The occupation of π₁₀ in triphenylene from density matrices under an energy cap

Triphenylene, C₁₈H₁₂, has the SMILES c1ccc2c(c1)c1ccccc1c1ccccc21, whose order numbers its heavy atoms. It is held planar, with these (y, z) in Å and their images under y → −y: C1 (0.70, 3.70), C3 (−1.38, 2.50), C4 (−0.71, 1.26), C7 (1.44, −0.01), C8 (2.86, −0.05), C9 (3.56, −1.25), C10 (2.86, −2.46), C11 (1.47, −2.45), C12 (0.73, −1.24). Hydrogens lie on the outer bisectors, with C–H = 1.09 Å. Ĥ is the Coulomb Hamiltonian of 6 of its 18 valence π electrons (114 electrons in all are frozen) in 8 orbitals: π₇² π₈² π₉² of Hartree–Fock (RHF) in 6-31G, and the lowest 5 of the 9 virtual π combinations closest to the STO-3G space. Its rounded integrals define a finite-basis problem, not the continuum one. Energies are in mEh, with totals counted from E(RHF) = −688.417 Eh. The Fock levels are π₇ −317, π₈ −284 (12% each on C16 and C9), π₉ −283 (13% each on C4 and C5), π₁₀ 163, π₁₁ 163, π₁₂ 205, π₁₃ 274 (12% each on C17 and C8) and π₁₄ 276 (14% each on C3 and C6). Percentages are uncertified weights of orbitals on atoms and, below, of vectors in excitations i → a of the RHF determinant (only the largest are listed).

ψ is the lowest of 600 ¹A₁ states (in C₂v), and A is the occupation of π₁₀, the number of electrons in that orbital. Operators are projected on these states. Enclose ⟨A⟩ in ψ by semidefinite programs over the 580 elements of the one- and two-electron density matrices, given the electron number N, the spin S and an upper bound U on the energy. Bounds are rounded outwards. Widths are taken from the printed bounds; other table entries, intermediate steps and diagnostics use unrounded values.

The one-electron matrix of A has the rounded eigenvalues 0 (×7), 1. Filling the unrounded ones from either end with 3 pairs gives A₋ = 0 ≤ A ≤ A₊ = 2. Every state has ⟨O†O⟩ ≥ 0 for O ~ aa (D), a†a† (Q) and a†a (G), and ⟨O†O + OO†⟩ ≥ 0 for aaa (T1) and a†aa (T2). For O ~ a†a that keep its spin and spatial symmetry, the eigenstate ψ also obeys 12 Brillouin equations ⟨[Ĥ, O]⟩ = 0 (B) and, being the lowest, stability, ⟨[O†, [Ĥ, O]]⟩ ≥ 0 (St). So ⟨A⟩ lies between the extremes of A over all density matrices that pass these tests and have ⟨Ĥ⟩ ≤ U; no gap is needed. With U = −25.55, from full CI, verified dual solutions give these intervals, whose widths are in units of 0.0211, the distance from RHF's 0 to the uncertified true 0.0211:
conditions | largest block | seconds | energy ≥ | ⟨A⟩ | width
D and occupations ≤ 2 | 20 | 0.41 | −387 | [A₋, 1.84] | 87
DQ | 20 | 0.41 | −81 | [A₋, 0.44] | 21
DQG | 32 | 0.76 | −32.3 | [0.001, 0.085] | 4.0
DQG + B | 32 | 0.78 | −32.3 | [0.002, 0.085] | 3.9
DQG + T1 + T2 | 256 | 30 | −25.75 | [0.015, 0.029] | 0.66
DQG + T1 + T2 + B | 256 | 31 | −25.75 | [0.015, 0.029] | 0.66

B removes under 3% of the DQG width. It cannot raise the energy bound, since the relaxed set is closed under orbital rotations. T1 and T2 take the distance from that bound to U from 6.75 to 0.2, for which a square-root law predicts a width of 0.084×√(0.2/6.75) ≈ 0.014; it is 0.014. Keeping occupations between 0 and 2, DQG + B gives [A₋, 0.18] without D, [0.001, 0.090] without Q and [A₋, 0.43] without G.

On states of this N and S, with the squares O†O sorted by O's spin, the DQG certificates read, with rounded multipliers, A − 0.001 ⪰ 0.000761(U − Ĥ) + squares, whose mean in ψ includes 37% from singlet G, 25% from triplet G and 23% from triplet D; and 0.085 − A ⪰ 0.00609(U − Ĥ) + squares, whose mean in ψ includes 45% from singlet G, 21% from triplet G and 16% from singlet D. DQG's extreme one-electron density matrices (uncertified) differ most in:
element | of A | at the minimum | in ψ | at the maximum
π₁₀ | 1 | 0.002 | 0.021 | 0.085
π₉ | 0 | 1.983 | 1.974 | 1.920
π₈–π₁₀ | 0 | 0.001 | 0.010 | 0.027
π₈ | 0 | 1.978 | 1.975 | 1.953
The minimum has |⟨[Ĥ, O]⟩| = 2.1 for the rotation of π₁₀ into π₁₃, and a violated doublet T2 condition, led by a†(π₁₃) a(π₁₂) a(π₉). The maximum has |⟨[Ĥ, O]⟩| = 8.9 for the rotation of π₈ into π₁₀, and a violated doublet T2 condition, led by a†(π₉) a(π₇) a(π₁₀).

Looser caps give these intervals, beside the extremes over genuine states under the same cap:
cap U | all ¹A₁ states (uncertified) | DQG | DQG + B | DQG + B + St
none | – | [A₋, A₊] | [A₋, A₊] | [A₋, 2.00]
0 (RHF) | [0.00, 0.17] | [A₋, 0.22] | [A₋, 0.22] | [A₋, 0.22]
−24.9 (CISD) | [0.011, 0.035] | [0.001, 0.089] | [0.001, 0.089] | [0.001, 0.089]
−25.55 (full CI) | [0.0197, 0.0227] | [0.001, 0.085] | [0.002, 0.085] | [0.002, 0.085]